Critical couplings of the tail 1/r⁶ + 1/r⁸ outside a hard core, from Birman–Schwinger traces

In the continuum in three dimensions, H = −∇² − g v(r) (ħ = 1, mass ½), with v(r) = 1/r⁶ + 1/r⁸ outside a hard core at r = 1, where the wavefunction vanishes. Bound states with ℓ = 0 appear at couplings g₁ < g₂ < …. Bound the first two from the sums Tₙ = Σⱼ gⱼ⁻ⁿ, then repeat for ℓ = 1 and for ℓ = 2.

Bounds are rounded outwards (lower ones down, upper ones up). Percentages come from the printed numbers.

At zero energy the decaying radial function is f/r, with f″ = −g v f and f(∞) = 1. It fits the core when the Jost function D(g) = f(1) vanishes. In f = Σ(−g)ⁿfₙ, with f₀ = 1, the step from v fₙ to fₙ₊₁ turns r^(−p) into r^(2−p)/((p − 2)(p − 1)). With D = Σ(−g)ⁿdₙ:

v f₀ = 1/r⁶ + 1/r⁸
f₁ = 1/(20r⁴) + 1/(42r⁶)
d₁ = 1/20 + 1/42 = 31/420 ≈ 0.07380952
v f₁ = 1/(20r¹⁰) + 31/(420r¹²) + 1/(42r¹⁴)
f₂ = 1/(1440r⁸) + 31/(46200r¹⁰) + 1/(6552r¹²)
d₂ = 1/1440 + 31/46200 + 1/6552 = 521/343200 ≈ 0.001518065
d₃ ≈ 0.00001442795, d₄ ≈ 7.869503×10⁻⁸, d₅ ≈ 2.780816×10⁻¹⁰, d₆ ≈ 6.880209×10⁻¹³

Decimals are shown rounded, and later steps use unrounded values. D is the determinant Π(1 − g/gⱼ) of a positive kernel, so T₁ = d₁, T₂ = d₁T₁ − 2d₂, and so on by Newton's identities:

T₂ = 961/176400 − 521/171600 = 15209/6306300 ≈ 0.002411715
T₃ = 471479/2648646000 − 16151/144144000 + 42319873/977728752000 ≈ 0.0001092437
T₄ ≈ 8.063228×10⁻⁶ − 3.661141×10⁻⁶ + 1.064920×10⁻⁶ − 3.147801×10⁻⁷ ≈ 5.152227×10⁻⁶
T₅ ≈ 2.448224×10⁻⁷, T₆ ≈ 1.165158×10⁻⁸

Positivity means Tₙ^(−1/n) < g₁ < Tₙ₋₁/Tₙ. By Bonferroni's inequalities, the first zero of D cut off at order n is a lower bound for odd n and an upper one for even n. A validated node count gives 21.0028439 < g₁ < 21.0028440, and brackets give each printed bound's relative error, from the middle of that interval.

n | Tₙ^(−1/n) | Tₙ₋₁/Tₙ | zero at order n
1 | 13.5 (36%) | none | 13.5 (36%)
2 | 20.36 (3.1%) | 30.7 (46%) | none
3 | 20.918 (0.40%) | 22.1 (5.2%) | 20.51 (2.3%)
4 | 20.989 (0.066%) | 21.21 (0.99%) | 21.045 (0.20%)
5 | 21.0005 (0.011%) | 21.045 (0.20%) | 21.0006 (0.011%)
6 | 21.00241 (0.0021%) | 21.0120 (0.044%) | 21.002928 (0.00040%)

Four traces also define a 2×2 Ritz problem, (T₁ − gT₂)(T₃ − gT₄) = (T₂ − gT₃)², or g² − 237.6726g + 4571.328 = 0. Its roots G₁ ≈ 21.1084 and G₂ ≈ 216.56 give g₁ ≤ 21.11, 1.9 times closer than T₃/T₄, and g₂ ≤ 217. Taking G₂⁻⁴ ≈ 4.55×10⁻¹⁰ out of T₄ raises that trace's bound from 20.98945 to g₁ ≥ 20.98992, which removes 3.5% of its error. Taking G₁⁻² ≈ 0.0022443 out of T₂ gives g₂ ≥ 77.2, which is 18% below the node count's g₂ ≈ 94.289.

For ℓ = 1, the divisor is (p − 2)(p + 1):
v f₀ = 1/r⁶ + 1/r⁸
f₁ = 1/(28r⁴) + 1/(54r⁶)
d₁ = 1/28 + 1/54 = 41/756 ≈ 0.05423280
v f₁ = 1/(28r¹⁰) + 41/(756r¹²) + 1/(54r¹⁴)
f₂ = 1/(2464r⁸) + 41/(98280r¹⁰) + 1/(9720r¹²)
d₂ = 1/2464 + 41/98280 + 1/9720 = 7207/7783776 ≈ 0.0009259002
d₃ ≈ 7.695637×10⁻⁶, d₄ ≈ 3.779158×10⁻⁸
T₂ = 1681/571536 − 7207/3891888 = 22259/20432412 ≈ 0.001089397
T₃ = 912619/15446903472 − 295487/5884534656 + 6648697/287985559680 ≈ 0.00003195378
T₄ ≈ 1.7329429×10⁻⁶ − 1.0086726×10⁻⁶ + 4.173560×10⁻⁷ − 1.511663×10⁻⁷ ≈ 9.904600×10⁻⁷
Then g² − 326.1752g + 9423.028 = 0, so 31.699 ≤ g₁ ≤ 32.04 and, from T₂, 93 ≤ g₂ ≤ 295.

For ℓ = 2, the divisor is (p − 2)(p + 3):
v f₀ = 1/r⁶ + 1/r⁸
f₁ = 1/(36r⁴) + 1/(66r⁶)
d₁ = 1/36 + 1/66 = 17/396 ≈ 0.04292929
v f₁ = 1/(36r¹⁰) + 17/(396r¹²) + 1/(66r¹⁴)
f₂ = 1/(3744r⁸) + 17/(59400r¹⁰) + 1/(13464r¹²)
d₂ = 1/3744 + 17/59400 + 1/13464 = 32953/52509600 ≈ 0.0006275614
d₃ ≈ 4.641540×10⁻⁶, d₄ ≈ 2.075503×10⁻⁸
T₂ = 289/156816 − 32953/26254800 = 127319/216602100 ≈ 0.0005878013
T₃ = 127319/5045554800 − 32953/1223164800 + 8946673/642507465600 ≈ 0.00001221775
T₄ ≈ 5.244993×10⁻⁷ − 3.688814×10⁻⁷ + 1.992580×10⁻⁷ − 8.302011×10⁻⁸ ≈ 2.718558×10⁻⁷
Then g² − 426.5531g + 17007.98 = 0, so 43.79 ≤ g₁ ≤ 44.52 and, from T₂, 109 ≤ g₂ ≤ 383.

In these two cases node counts give g₁ ≈ 31.743 and 43.899, and g₂ ≈ 117.73 and 142.44, so g₂/g₁ goes from 4.49 to 3.71 and 3.24. Bargmann's 1/T₁ now falls short of g₁ by 42% and 47%, and T₂^(−1/2) by 4.6% and 6.0%. Since 44.52 < 77.2, the first ℓ = 2 level binds before the second ℓ = 0 level.